Lehmann's bounds on four ¹Σ⁺ levels of He₂H₂⁴⁺ (line, R = 2.5 bohr)

Two electrons move in the continuum around fixed nuclei: He(1), H(1), He(2) and H(2) lie on a line in that order, with spacing R, where R = 2.5. In atomic units Ĥ = h₁ + h₂ + 1/r₁₂, with h = −∇²/2 − 2/r_He(1) − 1/r_H(1) − 2/r_He(2) − 1/r_H(2). Energies omit the nuclear repulsion, 3·2/2.5 + 1/5 + 4/5 + 2/7.5 ≈ 3.667. The point group is C∞v, of whose rotations about the z axis only multiples of 45° are used to sort the states. In the sector ¹Σ⁺ (totally symmetric), the levels are E₀ ≤ E₁ ≤ …, with each multiplet counted once. Enclose the lowest few together.

Energy bounds are rounded outwards (lower ones and ρ down, upper ones up), and certified gaps are rounded up. Heights above E₀ and their percentages come from the printed bounds.

The states of h below −0.83 are counted by the eigenvalues above 1 of its Birman–Schwinger kernel. Expanding that in 2024 Sturmians, with a bound on the rest, shows that eigenvalue number 25 is at most 0.979, so there are only 24: 10×σ + 5×π + 2×δ. Gaussian orbitals |i⟩ approximate those, and 3×π + 4×σ more allow for correlation. Bounds on their residuals prove h ≥ Σ eᵢ|i⟩⟨i| − 0.83(1 − P), where P projects on all 34. These are the main ones used below, with their radius about the centre of charge, their mean inverse distance from each kind of centre (which shows where they sit) and their e:

orbital | √⟨r²⟩ | ⟨1/r_He(1)⟩ | ⟨1/r_H(1)⟩ | ⟨1/r_He(2)⟩ | ⟨1/r_H(2)⟩ | e
1σ | 1.85 | 0.20 | 0.41 | 1.99 | 0.40 | −3.2088
2σ | 3.35 | 1.97 | 0.42 | 0.21 | 0.14 | −2.9517
3σ | 1.70 | 0.44 | 1.14 | 0.46 | 0.22 | −2.1871
4σ | 3.83 | 0.17 | 0.27 | 0.53 | 0.99 | −1.7765

Without repulsion a configuration has its bare energy, the sum of its e. A state with an electron outside P is only known to lie above −3.2088 − 0.83 = −4.0388, a ceiling on every bound from these orbitals. Bazley's projection restores part of the repulsion: by Cauchy–Schwarz, 1/r₁₂ is at least the operator that is (Q r₁₂ Q)⁻¹ on a set Q of configurations and 0 elsewhere, so that replacement lowers every level.

Alone in Q, a configuration is lifted by 1/⟨r₁₂⟩, which is less than its true ⟨1/r₁₂⟩, while the others stay at their bare energies. The lowest few are:

sector | configuration | bare | ⟨r₁₂⟩ | bare + 1/⟨r₁₂⟩ | ⟨1/r₁₂⟩
¹Σ⁺ | (1σ)² | −3.2088 − 3.2088 = −6.4176 | 1.107 | −5.51 | 1.24
¹Σ⁺ | 1σ 2σ | −3.2088 − 2.9517 = −6.1605 | 4.965 | −5.96 | 0.208
¹Σ⁺ | (2σ)² | −2.9517 − 2.9517 = −5.9034 | 1.132 | −5.02 | 1.22
¹Σ⁺ | 1σ 3σ | −3.2088 − 2.1871 = −5.3959 | 2.702 | −5.03 | 0.465
¹Σ⁺ | 2σ 3σ | −2.9517 − 2.1871 = −5.1388 | 2.835 | −4.79 | 0.456
¹Σ⁺ | 1σ 4σ | −3.2088 − 1.7765 = −4.9853 | 2.459 | −4.58 | 0.528
¹Σ⁺ | 2σ 4σ | −2.9517 − 1.7765 = −4.7282 | 6.740 | −4.58 | 0.170

That projection supplies a ρ ≤ Eₙ. Take the lowest n Ritz functions ψ of K correlated Gaussians, with upper bounds λ and residuals r = (Ĥ − λ)ψ. If their matrix of (Ĥ − x)(Ĥ − ρ) has k negative eigenvalues, then at least k levels lie between x and ρ, so Eₙ₋ₖ > x. That is Lehmann's bound. Even with half its kinetic energy, h is certified to stay above −6.7. So with T the electrons' kinetic energy and any s > 0, Ĥ + c ≥ (T + s)/2 for c = 13.4 + s/2. Dividing the product by Ĥ + c gives a weighted bound, in which (ρ + c)μ takes the place of ‖r‖² when x is near λ, for a certified μ ≥ 2⟨r|(T + s)⁻¹|r⟩. For comparison, "one by one" estimates the gap from applying that to single functions from the top down, each taking as its ρ the better of the result for the level above and Bazley's bound on it.

¹Σ⁺ has 14·15/2 (σ⊗σ) + 8·9/2 (π⊗π) + 2·3/2 (δ⊗δ) = 144 configurations. With Q made from the lowest orbitals:

orbitals | size of Q | E₀ ≥ | E₁ ≥ | E₂ ≥ | E₃ ≥ | E₄ ≥
1 | 1 | −6.1605 | −5.9034 | −5.5146 | −5.3959 | −5.1388
2 | 3 | −5.9594 | −5.5127 | −5.3959 | −5.1388 | −5.0179
3 | 6 | −5.9577 | −5.5089 | −5.0267 | −5.0041 | −4.9853
4 | 10 | −5.9573 | −5.4998 | −5.0265 | −5.0032 | −4.7401
7 | 16 | −5.9568 | −5.4859 | −5.0243 | −4.9874 | −4.7274
11 | 31 | −5.9562 | −5.4803 | −5.0092 | −4.9833 | −4.7244
18 | 47 | −5.9561 | −5.4751 | −5.0058 | −4.9822 | −4.7226
24 | 73 | −5.9560 | −5.4690 | −5.0033 | −4.9809 | −4.7203
28 | 102 | −5.9554 | −5.4630 | −4.9875 | −4.9774 | −4.7116
34 | 144 | −5.9553 | −5.4221 | −4.9695 | −4.9599 | −4.7001

Its E₃ ≥ −4.9599 is below every λ₂ found, so n = 3 would fail. Take n = 4, ρ = −4.701, s = 5 and c = 15.9. In brackets is each Ritz value's gap to its weighted lower bound, with both rounded outwards:

K | λ₀ | λ₁ | λ₂ | λ₃ | seconds
8 | −5.618 (8.845) | −5.243 (7.425) | −4.786 (4.096) | −4.725 (2.877) | 0.5
16 | −5.866 (3.033) | −5.297 (2.650) | −4.891 (1.992) | −4.845 (1.496) | 1
32 | −5.935 (0.793) | −5.330 (0.982) | −4.920 (1.191) | −4.881 (0.712) | 2.1
64 | −5.943 (0.041) | −5.338 (0.076) | −4.941 (0.351) | −4.901 (0.340) | 5.6
128 | −5.9450 (0.0055) | −5.340 (0.014) | −4.944 (0.047) | −4.905 (0.062) | 17
256 | −5.94533 (0.00062) | −5.3409 (0.0015) | −4.9449 (0.0059) | −4.9062 (0.0062) | 58

At K = 256, the certified gaps compare with the estimates from the matrix's diagonal alone:

level | ‖r‖²/(ρ − λ) | unweighted gap | μ(ρ + c)/(ρ − λ) | weighted gap | one by one
E₀ | 0.462/1.24433 ≈ 0.37 | 0.58 | 6.78×10⁻⁵·11.199/1.24433 ≈ 0.00061 | 0.00062 | 0.0012
E₁ | 0.347/0.6399 ≈ 0.54 | 1.1 | 8.02×10⁻⁵·11.199/0.6399 ≈ 0.0014 | 0.0015 | 0.0024
E₂ | 0.296/0.2439 ≈ 1.2 | 1.3 | 0.000127·11.199/0.2439 ≈ 0.0058 | 0.0059 | 0.043
E₃ | 0.328/0.2052 ≈ 1.6 | 0.91 | 0.000112·11.199/0.2052 ≈ 0.0061 | 0.0062 | 0.0061

Unweighted, λ − ‖r‖²/(ρ − λ) is lower for the top function (about −6.51) than for the first (−6.32), and counting down from ρ gives the lowest bound to E₀.

level | leading configurations (uncertified) | best enclosure | height above E₀
E₀ | 1σ 2σ over 99% | [−5.94595, −5.94533] | —
E₁ | (1σ)² 86%, 1σ 3σ 8% | [−5.3424, −5.3409] | [0.60293, 0.60505] (±0.18%)
E₂ | 1σ 3σ 86%, (1σ)² 6% | [−4.9508, −4.9449] | [0.99453, 1.00105] (±0.33%)
E₃ | (2σ)² 59%, 2σ 3σ 37% | [−4.9124, −4.9062] | [1.03293, 1.03975] (±0.33%)